From DQG towards DQG+T1+T2, one inequality at a time: HPPPH, (7e, 7o)

The model geometry is planar C2v, with these bond lengths in Å: P1–P2, P2–P3 2.11; P1–H1, P3–H2 1.43. Angles: P3–P2–P1 98°, H1–P1–P2 93°. Dihedral: P3–P2–P1–H1 180°. H is the Coulomb Hamiltonian of 7 electrons in the 7 natural orbitals of a ²A₂ CASSCF/def2-SVP solution, with 20 inner orbitals (10 a₁, 1 a₂, 2 b₁, 7 b₂) kept full. This finite model is defined by its integrals in double precision, and its lower bounds say nothing about the continuum.

Orbitals (C2v labels; main atomic weights):
1 (a₁): σ(P–H); P1/P3 3p 48%, H 1s 46%
2 (b₂): σ(P–H); H 1s 51%, P1/P3 3p 46%
3 (b₁): π(P–P); P2 3p 50%, P1/P3 3p 49%
4 (a₂): nonbonding π; P1/P3 3p 99%
5 (b₁): π*(P–P); P1/P3 3p 50%, P2 3p 50%
6 (a₁): σ*(P–H); H 1s 50%, P1/P3 3p 37%
7 (b₂): σ*(P–H); P1/P3 3p 46%, H 1s 46%

The determinant Φ with occupations |2221000⟩ and unpaired spins up lies at −1023.0009 hartree. E is H's lowest doublet eigenvalue, in millihartree (mEh) from there, and −E will be called the correlation energy. Starting from the DQG lower bound, how much does each short violated inequality of type T1 or T2 buy?

Energy bounds are rounded outwards (lower ones down, upper ones up). The gaps and percentages that follow come from the printed numbers.

⟨H⟩ is linear in the one- and two-electron density matrices (the moments), so its minimum under conditions that every state obeys is a lower bound, here certified in interval arithmetic. The minimizing moments are called the optimum. With annihilators a, occupations n = a†a and their total N, ⟨B†B⟩ ≥ 0 for any linear combination B of monomials aa (D), a†a† (Q) or a†a (G). For aaa (T1) or a†aa (T2), the three-electron terms cancel in ⟨B†B + BB†⟩ ≥ 0. With S_z = S = 1/2, the sum rules are ⟨X(N↑ − 4)⟩ = ⟨X(N↓ − 3)⟩ = ⟨XS₊⟩ = 0 for X = 1 or a†a.

Full CI (196 ²A₂ functions) gives a state Ψ with the leading weights |2221000⟩ 0.854, |2211100⟩ 0.084, |2201200⟩ 0.037, |1121011⟩ 0.0096, |2021020⟩ 0.0030, |0221020⟩ 0.0026 and occupations 1.977, 1.975, 1.836, 1.000, 0.164, 0.025, 0.022. Ψ proves E ≤ −71.5882 and is numerically exact, so a lower bound's gap to that is its own slack. DQG gives E ≥ −74.06, a gap of 3.5% of the correlation energy, and DQG+T1+T2 gives E ≥ −71.6080 (0.028%, in 4.0 s). Each step below finds a few monomials that expose a violation in the last optimum, imposes the condition on all their combinations (a small block of its matrix), and minimizes again. Progress is given as a share of the way from DQG to DQG+T1+T2. Moments are uncertified, and those of the DQG optimum include the occupations 1.975, 1.974, 1.836, 1.000, 0.164, 0.026, 0.024.

Step 1. The optimum violates T1 on orbitals 1, 2 [σ(P–H)] and 7 [σ*(P–H)]. For B = a₇↑a₂↑a₁↑ (braces are anticommutators), {B†, B} = n₁↑n₂↑n₇↑ + (1−n₁↑)(1−n₂↑)(1−n₇↑) = 1 − n₁↑ − n₂↑ − n₇↑ + n₁↑n₂↑ + n₁↑n₇↑ + n₂↑n₇↑ has the mean 0.0005 in Ψ, but −0.0015 in that optimum. Then E ≥ −74.04, up by 0.02, and 0.8% of the way.

Step 2. The optimum violates T2 on orbitals 3 [π(P–P)], 5 [π*(P–P)] and 7 [σ*(P–H)]. Take B₁ = a†₇↓a₃↓a₃↑ and B₂ = a†₇↓a₅↑a₃↓.
rounded mean of | Ψ | after step 1
{B₁†, B₁} = n₃↑n₃↓(1−n₇↓) + (1−n₃↑)(1−n₃↓)n₇↓ = n₇↓ + n₃↑n₃↓ − n₃↑n₇↓ − n₃↓n₇↓ | 0.8656 | 0.8679
{B₂†, B₂} = n₃↓n₅↑(1−n₇↓) + (1−n₃↓)(1−n₅↑)n₇↓ | 0.0146 | 0.0126
{B₁†, B₂} = −[n₃↓(1−n₇↓) − (1−n₃↓)n₇↓]a†₃↑a₅↑ = −(n₃↓ − n₇↓)a†₃↑a₅↑ | −0.1107 | −0.1119
In the last column the cross term's size exceeds the Cauchy–Schwarz limit √(0.8679×0.0126) = 0.1046. For B = B₁ + 7B₂, ⟨B†B + BB†⟩ = 0.8679 + 49×0.0126 − 14×0.1119 = −0.0813, against 0.0312 in Ψ. Then E ≥ −74.03, up by 0.01, and 1.2% of the way.

Step 3. The optimum violates T2 on orbitals 1, 2 [σ(P–H)], 3 [π(P–P)], 4 [nonbonding π] and 6, 7 [σ*(P–H)]. Take B₁ = a†₄↓a₂↑a₁↑, B₂ = a†₃↓a₇↑a₂↑ and B₃ = a†₃↓a₆↑a₁↑.
rounded mean of | Ψ | after step 2
{B₁†, B₁} = n₁↑n₂↑(1−n₄↓) + (1−n₁↑)(1−n₂↑)n₄↓ = n₄↓ + n₁↑n₂↑ − n₁↑n₄↓ − n₂↑n₄↓ | 0.9201 | 0.9265
{B₂†, B₂} = n₂↑(1−n₃↓)n₇↑ + (1−n₂↑)n₃↓(1−n₇↑) | 0.0061 | 0.0056
{B₃†, B₃} = n₁↑(1−n₃↓)n₆↑ + (1−n₁↑)n₃↓(1−n₆↑) | 0.0050 | 0.0018
{B₁†, B₂} = −[n₂↑ + (1−n₂↑)]a†₁↑a†₃↓a₇↑a₄↓ = −a†₁↑a†₃↓a₇↑a₄↓ | 0.0105 | 0.0404
{B₁†, B₃} = [n₁↑ + (1−n₁↑)]a†₂↑a†₃↓a₆↑a₄↓ = a†₂↑a†₃↓a₆↑a₄↓ | −0.0057 | 0.0115
{B₂†, B₃} = [(1−n₃↓) + n₃↓]a†₂↑a†₇↑a₆↑a₁↑ = a†₂↑a†₇↑a₆↑a₁↑ | −0.0054 | −0.0035
For B = B₁ − 10B₂ − 13B₃, the last column gives ⟨B†B + BB†⟩ = 0.9265 + 100×0.0056 + 169×0.0018 − 20×0.0404 − 26×0.0115 − 260×0.0035 = −0.2263, against 0.9093 in Ψ. Then E ≥ −74.00, up by 0.03, and 2.4% of the way.

Step 4. The optimum violates T1 on orbitals 1 [σ(P–H)], 4 [nonbonding π], 5 [π*(P–P)] and 7 [σ*(P–H)]. Take B₁ = a₅↑a₄↓a₁↑ and B₂ = a₇↑a₄↓a₄↑.
rounded mean of | Ψ | after step 3
{B₁†, B₁} = n₁↑n₄↓n₅↑ + (1−n₁↑)(1−n₄↓)(1−n₅↑) = 1 − n₁↑ − n₄↓ − n₅↑ + n₁↑n₄↓ + n₁↑n₅↑ + n₄↓n₅↑ | 0.0665 | 0.0624
{B₂†, B₂} = n₄↑n₄↓n₇↑ + (1−n₄↑)(1−n₄↓)(1−n₇↑) | 0.0006 | −0.0001
{B₁†, B₂} = [n₄↓ + (1−n₄↓)]a†₁↑a†₅↑a₇↑a₄↑ = a†₁↑a†₅↑a₇↑a₄↑ | 0.0036 | 0.0086
The last column's −0.0001 for B₂ is already impossible, and the cross term makes it worse. For B = B₁ − 5B₂, ⟨B†B + BB†⟩ = 0.0624 − 25×0.0001 − 10×0.0086 = −0.0261, against 0.0455 in Ψ. Then E ≥ −74.00, with no visible gain.

Step 5. The optimum violates T2 on orbitals 1 [σ(P–H)], 4 [nonbonding π] and 6 [σ*(P–H)]. Take B₁ = a†₁↑a₄↓a₄↑ and B₂ = a†₆↑a₄↓a₄↑.
rounded mean of | Ψ | after step 4
{B₁†, B₁} = (1−n₁↑)n₄↑n₄↓ + n₁↑(1−n₄↑)(1−n₄↓) = n₁↑ − n₁↑n₄↑ − n₁↑n₄↓ + n₄↑n₄↓ | 0.0006 | 0.0008
{B₂†, B₂} = n₄↑n₄↓(1−n₆↑) + (1−n₄↑)(1−n₄↓)n₆↑ | 0.0004 | 0.0005
{B₁†, B₂} = −[n₄↑n₄↓ − (1−n₄↑)(1−n₄↓)]a†₆↑a₁↑ = (1 − n₄↑ − n₄↓)a†₆↑a₁↑ | 0.0000 | −0.0015
In the last column the cross term's size exceeds the Cauchy–Schwarz limit √(0.0008×0.0005) = 0.0006. For B = B₁ + B₂, ⟨B†B + BB†⟩ = 0.0008 + 0.0005 − 2×0.0015 = −0.0017, against 0.0010 in Ψ. Then E ≥ −74.00, with no visible gain.

Step 6. The optimum violates T1 on orbitals 1, 2 [σ(P–H)], 4 [nonbonding π], 5 [π*(P–P)] and 6, 7 [σ*(P–H)]. Take B₁ = a₅↓a₂↓a₁↓, B₂ = a₇↓a₄↓a₂↓ and B₃ = a₆↓a₄↓a₁↓.
rounded mean of | Ψ | after step 5
{B₁†, B₁} = n₁↓n₂↓n₅↓ + (1−n₁↓)(1−n₂↓)(1−n₅↓) = 1 − n₁↓ − n₂↓ − n₅↓ + n₁↓n₂↓ + n₁↓n₅↓ + n₂↓n₅↓ | 0.0516 | 0.0528
{B₂†, B₂} = n₂↓n₄↓n₇↓ + (1−n₂↓)(1−n₄↓)(1−n₇↓) | 0.0062 | 0.0046
{B₃†, B₃} = n₁↓n₄↓n₆↓ + (1−n₁↓)(1−n₄↓)(1−n₆↓) | 0.0052 | 0.0032
{B₁†, B₂} = −[n₂↓ + (1−n₂↓)]a†₁↓a†₅↓a₇↓a₄↓ = −a†₁↓a†₅↓a₇↓a₄↓ | −0.0009 | −0.0067
{B₁†, B₃} = [n₁↓ + (1−n₁↓)]a†₂↓a†₅↓a₆↓a₄↓ = a†₂↓a†₅↓a₆↓a₄↓ | 0.0001 | −0.0060
{B₂†, B₃} = [n₄↓ + (1−n₄↓)]a†₂↓a†₇↓a₆↓a₁↓ = a†₂↓a†₇↓a₆↓a₁↓ | −0.0054 | −0.0037
For B = B₁ + 3B₂ + 3B₃, the last column gives ⟨B†B + BB†⟩ = 0.0528 + 9×0.0046 + 9×0.0032 − 6×0.0067 − 6×0.0060 − 18×0.0037 = −0.0198, against 0.0522 in Ψ. Then E ≥ −73.98, up by 0.02, and 3.3% of the way.

Step 7. The optimum violates T1 on orbitals 4 [nonbonding π], 5 [π*(P–P)] and 6, 7 [σ*(P–H)]. Take B₁ = a₇↑a₆↓a₄↑ and B₂ = a₅↑a₄↓a₄↑.
rounded mean of | Ψ | after step 6
{B₁†, B₁} = n₄↑n₆↓n₇↑ + (1−n₄↑)(1−n₆↓)(1−n₇↑) = 1 − n₄↑ − n₆↓ − n₇↑ + n₄↑n₆↓ + n₄↑n₇↑ + n₆↓n₇↑ | 0.0624 | 0.0590
{B₂†, B₂} = n₄↑n₄↓n₅↑ + (1−n₄↑)(1−n₄↓)(1−n₅↑) | 0.0002 | 0.0001
{B₁†, B₂} = [n₄↑ + (1−n₄↑)]a†₆↓a†₇↑a₅↑a₄↓ = a†₆↓a†₇↑a₅↑a₄↓ | −0.0009 | −0.0066
In the last column the cross term's size exceeds the Cauchy–Schwarz limit √(0.0590×0.0001) = 0.0024. For B = B₁ + 6B₂, ⟨B†B + BB†⟩ = 0.0590 + 36×0.0001 − 12×0.0066 = −0.0166, against 0.0588 in Ψ. Then E ≥ −73.98, with no visible gain.

Step 8. The optimum violates T2 on orbitals 1 [σ(P–H)], 3 [π(P–P)], 4 [nonbonding π], 5 [π*(P–P)] and 6, 7 [σ*(P–H)]. Take B₁ = a†₁↑a₄↑a₃↓, B₂ = a†₆↓a₄↓a₃↓ and B₃ = a†₇↓a₅↓a₃↓.
rounded mean of | Ψ | after step 7
{B₁†, B₁} = (1−n₁↑)n₃↓n₄↑ + n₁↑(1−n₃↓)(1−n₄↑) = n₁↑ − n₁↑n₃↓ − n₁↑n₄↑ + n₃↓n₄↑ | 0.0664 | 0.0626
{B₂†, B₂} = n₃↓n₄↓(1−n₆↓) + (1−n₃↓)(1−n₄↓)n₆↓ | 0.0014 | 0.0015
{B₃†, B₃} = n₃↓n₅↓(1−n₇↓) + (1−n₃↓)(1−n₅↓)n₇↓ | 0.0011 | 0.0013
{B₁†, B₂} = [n₃↓ + (1−n₃↓)]a†₄↑a†₆↓a₄↓a₁↑ = a†₄↑a†₆↓a₄↓a₁↑ | −0.0037 | −0.0083
{B₁†, B₃} = [n₃↓ + (1−n₃↓)]a†₄↑a†₇↓a₅↓a₁↑ = a†₄↑a†₇↓a₅↓a₁↑ | 0.0010 | 0.0017
{B₂†, B₃} = −[n₃↓ + (1−n₃↓)]a†₄↓a†₇↓a₆↓a₅↓ = −a†₄↓a†₇↓a₆↓a₅↓ | 0.0000 | 0.0017
For B = B₁ + 4B₂ − 3B₃, the last column gives ⟨B†B + BB†⟩ = 0.0626 + 16×0.0015 + 9×0.0013 − 8×0.0083 − 6×0.0017 − 24×0.0017 = −0.0191, against 0.0631 in Ψ. Then E ≥ −73.98, with no visible gain.

Some later steps, taken in the same way:
step | type | the block's lowest eigenvalue | E ≥ | of the way | gap over −E
10 | T1 | −0.0010 | −73.97 | 3.7% | 3.3%
15 | T2 | −0.00097 | −73.94 | 4.9% | 3.3%
20 | T1 | −0.00083 | −73.90 | 6.5% | 3.2%
30 | T2 | −0.00062 | −73.81 | 10% | 3.1%
40 | T1 | −0.00055 | −73.79 | 11% | 3.1%

At step 10, withdrawing the block of step 1, 2, 3, 4, 5, 6, 7 or 8 would cost 0.02, 0.01, 0.04, 0.01, under 0.01, 0.02, 0.01 or 0.01 mEh. After step 40, the whole matrices still have an eigenvalue of −0.0045 in T1 and −0.0065 in T2.